How many electrons can the nuclei of NO₂ hold?

Nuclei are fixed anywhere in the continuum: one of charge 7 and two of charge 8. H is the nonrelativistic Coulomb Hamiltonian of N electrons, and E the bottom of its spectrum. Bound the largest N for which E is an eigenvalue.

The upper bounds in step 2 and the final percentages are rounded up.

1. Lieb's argument. Let φ = Σ μₖ/dₖ, with dₖ the distance to nucleus k and weights μₖ that sum to 1. Let ψ be a normalizable ground state, and take the inner product of (H − E)ψ = 0 with φ(rᵢ)⁻¹ψ, the weight being cut off far away if need be. The Hamiltonian without particle i is at least E, and the kinetic term is positive, as φ is superharmonic. Summing over i, the weighted repulsion averages less than the weighted attraction. Electron i's share in nucleus k is gᵢₖ = μₖ/(dᵢₖφᵢ) ≤ 1, and Gₖ = Σᵢ gᵢₖ, so the attraction is Σ ZₖGₖ/μₖ. A pair's weight is 1/φᵢ + 1/φⱼ = Σₖ gᵢₖgⱼₖ(dᵢₖ + dⱼₖ)/μₖ, and dᵢₖ + dⱼₖ ≥ rᵢⱼ, so the repulsion is at least Σ (Gₖ² − Gₖ)/(2μₖ). With cₖ = 2Zₖ + 1, some positions of the electrons therefore have Σ (Gₖ − cₖ/2)²/μₖ < Σ cₖ²/(4μₖ). Here Σ Gₖ = N and Σ cₖ = 15 + 2·17 = 49, so Cauchy–Schwarz gives 2N < 49 + √(Σ cₖ²/μₖ).

2. The weights.
Equal, with μ = 1/3 for charge 7 and 1/3 for charge 8: Σ cₖ²/μₖ = 15²·3 + 2·17²·3 = 2409, so N < 49.05.
In proportion to Zₖ, with μ = 7/23 for charge 7 and 8/23 for charge 8: Σ cₖ²/μₖ = 15²·23/7 + 2·17²·23/8 = 67229/28, so N < 49.01.
In proportion to cₖ, with μ = 15/49 for charge 7 and 17/49 for charge 8: Σ cₖ²/μₖ = 15²·49/15 + 2·17²·49/17 = 2401, so N < 49.

3. From below. By Newton's theorem, one more electron in a spherical shell of large radius R feels at least the net charge of the rest, while its kinetic energy falls as 1/R² (Zhislin). The last electron sees a net charge 24 − N, so every N ≤ 23 is bound.

Result: the largest N is between 23 and 48, an excess of at most 109% of the nuclear charge.

Second case. How many electrons can the nuclei of H₂S hold? Nuclei are fixed anywhere in the continuum: two of charge 1 and one of charge 16.

1. Lieb's argument. Here Σ Gₖ = N and Σ cₖ = 2·3 + 33 = 39, so Cauchy–Schwarz gives 2N < 39 + √(Σ cₖ²/μₖ).

2. The weights. Equal, with μ = 1/3 for charge 1 and 1/3 for charge 16: Σ cₖ²/μₖ = 2·3²·3 + 33²·3 = 3321, so N < 48.32.
In proportion to Zₖ, with μ = 1/18 for charge 1 and 8/9 for charge 16: Σ cₖ²/μₖ = 2·3²·18 + 33²·9/8 = 12393/8, so N < 39.18.
In proportion to cₖ, with μ = 1/13 for charge 1 and 11/13 for charge 16: Σ cₖ²/μₖ = 2·3²·13 + 33²·13/11 = 1521, so N < 39.

3. From below. The last electron sees a net charge 19 − N, so every N ≤ 18 is bound.

Result: the largest N is between 18 and 38, an excess of at most 112% of the nuclear charge.

Third case. How many electrons can the nuclei of OCS hold? Nuclei are fixed anywhere in the continuum: one of charge 8, one of charge 6 and one of charge 16.

1. Lieb's argument. Here Σ Gₖ = N and Σ cₖ = 17 + 13 + 33 = 63, so Cauchy–Schwarz gives 2N < 63 + √(Σ cₖ²/μₖ).

2. The weights. Equal, with μ = 1/3 for charge 8, 1/3 for charge 6 and 1/3 for charge 16: Σ cₖ²/μₖ = 17²·3 + 13²·3 + 33²·3 = 4641, so N < 65.57.
In proportion to Zₖ, with μ = 4/15 for charge 8, 1/5 for charge 6 and 8/15 for charge 16: Σ cₖ²/μₖ = 17²·15/4 + 13²·5 + 33²·15/8 = 31765/8, so N < 63.01.
In proportion to cₖ, with μ = 17/63 for charge 8, 13/63 for charge 6 and 11/21 for charge 16: Σ cₖ²/μₖ = 17²·63/17 + 13²·63/13 + 33²·21/11 = 3969, so N < 63.

3. From below. The last electron sees a net charge 31 − N, so every N ≤ 30 is bound.

Result: the largest N is between 30 and 62, an excess of at most 107% of the nuclear charge.